An acceptor in a spherical valence band

The Luttinger parameters are γ₁ = 1 and γ₂ = γ₃ = 0.4. With spin-3/2 matrices J, in effective atomic units, H = p² − 0.4(p·J)² − 1/r. Enclose E, the lowest level with total angular momentum F = 3/2 and even parity, in the 3D continuum.

Bounds are rounded outwards (lower ones down, upper ones up), and each ε up to which W ≥ 0 is proved is rounded down. Gaps and percentages come from the printed numbers.

The bands' inverse masses are 0.2 and 1.8. The kinetic energy is ½p·Gp for a 12×12 matrix G, whose symmetric choice has eigenvalues −0.6 (×4), 1.4 (×6) and 3 (×2). The momenta commute, so 0.8iε_abc J_c can be added to G_ab for free, which makes them 0.2 (×10) and 5 (×2).

The kinetic energy is at least 0.1p², and the sector's lowest Coulomb level has n = 1, so E ≥ −1/(2·0.2·1²) ≥ −2.500. From above, the trial function e^(−λr) with nℓ = 1s has ⟨H⟩ = 0.5λ² − λ, and λ = 1 gives E ≤ −0.5.

To prove E ≥ ε, show that H − ε has no negative eigenvalue. For a share t of the kinetic energy, write H − ε = [t(p² + λ²)/2 − 1/r] + W. The bracket is diagonal in the Sturmians, which are Coulomb functions with the common exponent λ and ⟨1/r⟩ = 1. Its entries are tλn − 1, with n = radial nodes + ℓ + 1, so only the first few are negative. W is a sum of squares ‖Xψ‖². Projecting each Xψ on a few Sturmians can only lower it, and leaves a finite matrix (Bazley–Fox).

Take t = 0.19, λ = 3.8 and ε = −1.372, so that W = ½p·(G − 0.19)p + 0.0002. Drop the last term, which is positive. Let c₁ to c₁₀ be ψ's coefficients on (nℓ) = 1s, 2s, 3s, 3d, 4s, 4d, 5s, 5d, 6s, 6d. The bracket is nonnegative on all others, and on these it gives
  −0.278c₁² + 0.444c₂² + 1.166c₃² + 1.166c₄² + 1.888c₅² + 1.888c₆² + 2.61c₇² + 2.61c₈² + 3.332c₉² + 3.332c₁₀².
Projected on n ≤ 5, the term in p·(G − t)p adds
  1.495(c₁ + (31√2/68)c₂ − (3√3/34)c₃ + 1.671c₄ − (4/17)c₅ + 0.9094c₆ − (5√5/34)c₇ + 0.6076c₈ − (5√6/68)c₉ + 0.2977c₁₀)²
  + 2.105(c₂ + (25√6/93)c₃ − 0.2057c₄ − (8√2/31)c₅ + 1.410c₆ − (5√10/31)c₇ + 0.9424c₈ − (5√3/31)c₉ + 0.4617c₁₀)²
  + 2.482(c₃ − (8√10/81)c₄ + (3√3/10)c₅ − (8√15/135)c₆ − (√15/5)c₇ + (8√210/81)c₈ − (3√2/10)c₉ + 0.7012c₁₀)²
  + 0.1123(c₄ + 0.3841c₆ − 0.06458c₈ − 0.03164c₁₀)²
  + 2.309(c₅ − (16√5/81)c₆ − (√6/3)c₉ + 1.349c₁₀)²
  + 0.1244(c₆ + 0.4000c₈ − 0.08238c₁₀)²
  + 0.1130(c₈ + (√6/4)c₁₀)²
  + 0.06591(c₁₀)².
The sum has the diagonal 1.22, 3.17, 4.60, 5.78, 5.23, 8.03, 4.81, 10.2, 5.53, 9.44. Eliminating c₁₀ down to c₁ gives the pivots 9.44, 4.13, 8.62, 3.16, 7.02, 2.81, 5.27, 1.87, 1.03, 0.027. With no negative pivots, E ≥ −1.372.

Now every square is projected on n ≤ N + 1. The upper bound is Rayleigh–Ritz's on n ≤ N, with its own λ, and both are checked in interval arithmetic.
N | functions | λ | t | lower | upper | gap/binding | seconds, given λ
1 | 1 | 4 | 0.18 | −1.45 | −0.50 | 0.74 | 0.1
2 | 2 | 3.5 | 0.198 | −1.385 | −0.50 | 0.69 | 0.1
3 | 4 | 3.5 | 0.198 | −1.316 | −1.232 | 0.065 | 0.2
5 | 8 | 3.5 | 0.198 | −1.2995 | −1.278 | 0.017 | 0.2
7 | 12 | 3.5 | 0.198 | −1.2947 | −1.2861 | 0.0067 | 0.1
10 | 18 | 3.5 | 0.198 | −1.2921 | −1.2890 | 0.0024 | 0.1
14 | 26 | 3.5 | 0.198 | −1.29093 | −1.28987 | 8.2e-4 | 0.2
20 | 38 | 3.5 | 0.198 | −1.29042 | −1.290046 | 2.9e-4 | 0.1
28 | 54 | 3.5 | 0.198 | −1.29023 | −1.290090 | 1.1e-4 | 0.2
40 | 78 | 3.5 | 0.198 | −1.290146 | −1.2900980 | 3.7e-5 | 0.2
56 | 110 | 3.5 | 0.198 | −1.290118 | −1.2900994 | 1.4e-5 | 0.4
80 | 158 | 3.5 | 0.198 | −1.2901060 | −1.2900996 | 5.0e-6 | 0.7
The binding energy obeys 1.2900996 ≤ −E ≤ 1.2901060, and relative gaps use its lower end. The earlier lower bounds fall short of the best upper one by 94% (heaviest mass) and 6.3% (the worked projection).

At N = 56 and λ = 3.5, a small t leaves more Sturmians with tλn < 1, and a large t makes W ≥ 0 fail sooner:
t | 1/(tλ) | W ≥ 0 is proved up to ε = | lower
0.02 | 14.3 | −0.123 | −1.29069
0.05 | 5.71 | −0.307 | −1.29028
0.1 | 2.86 | −0.613 | −1.290173
0.19 | 1.50 | −1.164 | −1.290120
0.198 | 1.44 | −1.213 | −1.290118

The best Ritz function's moments (uncertified), with the first trial's in brackets, are ⟨1/r⟩ ≈ 2.58 (1.00), ⟨r⟩ ≈ 0.647 (1.50) and ⟨p²⟩ ≈ 11.3 (1.00). The weights of ℓ = 0 and 2 are 0.7017 and 0.2983.

Other levels, bounded the same way:
sector | level | lower | upper | level − E ≥ | ≤
F = 3/2, odd | 1 | −0.5712 | −0.5711 | 0.7188 | 0.7191
F = 5/2, odd | 1 | −0.3287 | −0.3286 | 0.9613 | 0.9616
F = 5/2, even | 1 | −0.2497 | −0.2496 | 1.0403 | 1.0406

Varying a factor on γ₂ and γ₃:
factor | binding at least | at most
0.3 | 0.5274 | 0.5275
0.6 | 0.6341 | 0.6342
0.9 | 0.9797 | 0.9799
1 | 1.2900 | 1.2902